Consistent marginals for the spin-(1, 3/2, 1) Heisenberg double comb with biquadratic exchange

Each cell n ∈ ℤ has spins aₙ, bₙ and cₙ of lengths 1, 3/2 and 1 (ħ = 1), and

H = Σₙ [bₙ·bₙ₊₁ + 1.5 (aₙ·bₙ + bₙ·cₙ) + 0.2 (bₙ·bₙ₊₁)² + 0.3 [(aₙ·bₙ)² + (bₙ·cₙ)²]].

Bound the ground-state energy per cell, e, by requiring a cluster's density matrix to look translation invariant.

Gaps and percentages come from the printed, rounded numbers.

On the consecutive sites a₁, b₁, c₁, a₂, b₂ (written a₁…b₂), sharing each term equally among its copies gives

K = b₁·b₂ + (3/4) (a₁·b₁ + a₂·b₂) + (3/2) b₁·c₁ + (1/5) (b₁·b₂)² + (3/20) [(a₁·b₁)² + (a₂·b₂)²] + (3/10) (b₁·c₁)²,

whose translates add up to H. The lowest sectors of K begin at −3.944 for total spin 0 (7 multiplets), −4.36545 for 1 (18) and −4.077 for 2 (21). So e ≥ −4.3655 (bounds are verified and rounded outwards). Averaged over translations, the true state has the same reduced density matrix (marginal) on a₁b₁ and a₂b₂, and minimizing ⟨K⟩ under that condition raises the bound to −4.2970. To see what matters, each row below requires one more operator to have the same mean on all its copies in the cluster. Each was picked for its gain and simplicity, from up to 13 tried at that step.

operator | copies' means in the previous optimal density matrix | e ≥ | part of the full gain so far
aₙ·bₙ | −1.88, −2.33 | −4.2971 | 99.9%

The multipliers of these conditions add terms that cancel between translates. Rounded, they give the certificate

K′ = b₁·b₂ + a₁·b₁ + 0.5 a₂·b₂ + 1.5 b₁·c₁ + 0.2 (b₁·b₂)² + 0.15 (a₁·b₁)² + 0.15 (a₂·b₂)² + 0.3 (b₁·c₁)².

The lowest sectors of K′ begin at −3.885 for total spin 0, −4.29864 for 1 and −4.268 for 2. So e ≥ −4.2987. The last row's −4.2971 uses the multipliers before rounding, and the full −4.2970 uses all the conditions, in separate certificates.

Matrix-product states of bond dimension χ give e ≤ −3.840 (χ = 2), −3.978 (χ = 4), −3.998 (χ = 8), −4.008 (χ = 16) and −4.012 (χ = 32). The best product state found has −3.038, so the correlation energy is about 0.974. The table's three lower bounds impose no condition, equal means for the terms of H, and equal marginals. The gap from the third to −4.012 is given relative to the correlation energy.

best cluster tried of each length | states | no condition | terms of H | marginals | gap | time
b₁…b₂ | 144 | −4.721 | −4.721 | −4.721 | 73% | 0.2 s
a₁…b₂ | 432 | −4.3655 | −4.2970 | −4.2970 | 29% | 0.3 s
a₁…c₂ | 1296 | −4.296 | −4.296 | −4.296 | 29% | 0.4 s
b₁…b₃ | 5184 | −4.262 | −4.131 | −4.120 | 11% | 3 s

Hence −4.120 ≤ e ≤ −4.012. The lower bound comes from the marginals on b₁…b₃, by a separate certificate that is not printed. On b₁…b₃, operators outside H close 9% of the gap left at −4.131.

uncertified mean | optimum on 5 spins | on 7 | trial state
bₙ·bₙ₊₁ | −2.443 | −2.227 | −2.105
aₙ·bₙ | −2.037 | −2.028 | −1.987
bₙ·cₙ | −2.033 | −2.028 | −1.987
(bₙ·bₙ₊₁)² | 7.285 | 6.940 | 6.587
(aₙ·bₙ)² | 4.669 | 4.674 | 4.563
(bₙ·cₙ)² | 4.648 | 4.674 | 4.563

The optimum has entropy 1.73 bits on a₁…b₂ but 2.22 on a₁b₁, a drop that no translation-invariant state can have. On b₁…b₃ the drop is 0.91 bits.

With coefficient g on O = (aₙ·bₙ)² + (bₙ·cₙ)², equal marginals within b₁…b₃ and freshly optimized trial states with χ ≤ 16 give:

g | e ≥ | e ≤ | product state | gap | ⟨O⟩ at the optimum | in the trial state
0.15 | −5.563 | −5.420 | −4.163 | 11% | 9.844 | 9.665
0.3 | −4.120 | −4.008 | −3.038 | 12% | 9.347 | 9.115
0.45 | −2.783 | −2.703 | −1.913 | 10% | 8.279 | 8.199
0.6 | −2.060 | −1.894 | −0.788 | 15% | 3.864 | 3.886
0.9 | −0.907 | −0.734 | 1.462 | 7.9% | 3.826 | 3.848